Ground state of 9 particles with the Coulomb repulsion 1/r on an open cylinder

9 identical classical particles lie on the cylinder ρ = 1, 0 ≤ z ≤ 2 (ρ is the distance from the z axis). Each of the 36 pairs adds v = 1/r, with r the straight-line distance. Enclose the lowest energy E₀ over all configurations.

Bounds are rounded outwards (lower ones down, upper ones up). Gaps come from the printed bounds, and shares of the gap are rounded so that they add up.

The tangent in r² at r = 2.12 gives v ≥ 0.70754 − 0.052477r² (rounded outwards). All points lie in a ball of squared radius 2, so Σ_pairs r² ≤ 162, and E₀ ≥ 16.97. A regular 9-gon at ρ = 1 has the distances 0.684, 1.286, 1.732, 1.97. Unrounded, they give v = 1.46, 0.778, 0.577, 0.508, so E₀ ≤ 30.0.

The best of 600 numerical descents (point group Cs), with its particles grouped by place on the meridian, and with distances and energies from the unrounded positions:
particles | ρ | z | azimuths φ (°) | nearest r | Σv within
5 | 1 | 0 | 0 72 144 216 288 | 1.175 | 6.8819
4 | 1 | 2 | 81 171 261 351 | 1.414 | 3.8284
Pairs between rows add 8.3463. The total, verified and rounded up, gives E₀ ≤ 19.0566.

Let K(x, x′) = Σ_m K_m(s, s′) cos m(φ − φ′), s being the place on the meridian. If each K_m is a positive semidefinite form in a few functions of s, then Σ_ij K, with i = j included, is a sum of squares. Subtracting it and sharing the one-body terms among the pairs gives E₀ ≥ 36 min [v − 2K(x, x′) + W(x) + W(x′)] with W = −K(x, x)/8. With functions adapted to the trial configuration above, a semidefinite program picks K at sampled positions, and the minimum is then bounded rigorously on small cells that cover all positions. Its dual, the relaxed optimum, is a pair distribution that no configuration need have. The table gives its (uncertified) particle count and mean z in zones cut midway between the rows above. Gaps are relative to 9a|v′(a)| = 7.63, with a = 1.18 the median nearest distance.
functions for m = 0, 1, … | relaxed optimum | lower bound | gap | seconds
3 2 | 4.5 at ≈0, 4.5 at 2 | 18.084 | 13% | 5.5
4 2 2 | 4.49 at 0.02, 4.51 at 1.99 | 18.800 | 3.4% | 4.7
5 4 3 2 1 | 4.5 at ≈0, 4.5 at 2 | 18.923 | 1.8% | 6.5
6 5 5 4 4 3 1 | 4.5 at ≈0, 4.5 at 2 | 18.923 | 1.8% | 6.8
8 7 7 7 6 5 5 4 2 | 4.5 at ≈0, 4.5 at 2 | 18.9336 | 1.6% | 7.0

A harmonic costs nothing on a thin ring where its own sum vanishes. On the trial's largest row, the unrounded angles give Σ_ij cos m(φ − φ′) = 2×10⁻⁵, 2×10⁻⁹, 2×10⁻⁹, 0.0003, 25, 0.0006, 5×10⁻⁸, 2×10⁻⁹ for m = 1 to 8. Of the best kernel's gap of 0.1230 (with shares from unrounded values), 93% is the trial's Σ_ij K, led by m = 0 (88%) and m = 8 (4%). Passing from sampled positions to whole cells loses under 1%, and the rest is pairs above the minimum.

The number n of particles with z < 1 is 5 in the trial and 4.5 in the best kernel's relaxed optimum. Once n is fixed, pairs with two, one or no particles there can have separate minima. For n = 5 a new kernel gives 10 × 0.579329 + 20 × 0.5350048 + 6 × 0.4264104 ≥ 19.0518. One more kernel is made for n = 0 to 4 together and one for n = 6 to 9 together (17 s in all), and each n takes the best bound from any kernel, the earlier ones included:
n | E, at least
0 to 2 | 20.0723
3 | 19.5952
4 | 19.0539
5 | 19.0518
6 | 19.6708
7 | 20.3796
8 to 9 | 21.0571
Bounds above 19.0566 rule out all but n = 4 and 5 for a ground state. In all, 19.0518 ≤ E₀ ≤ 19.0566, a gap of 0.063% against the tangent's 27%.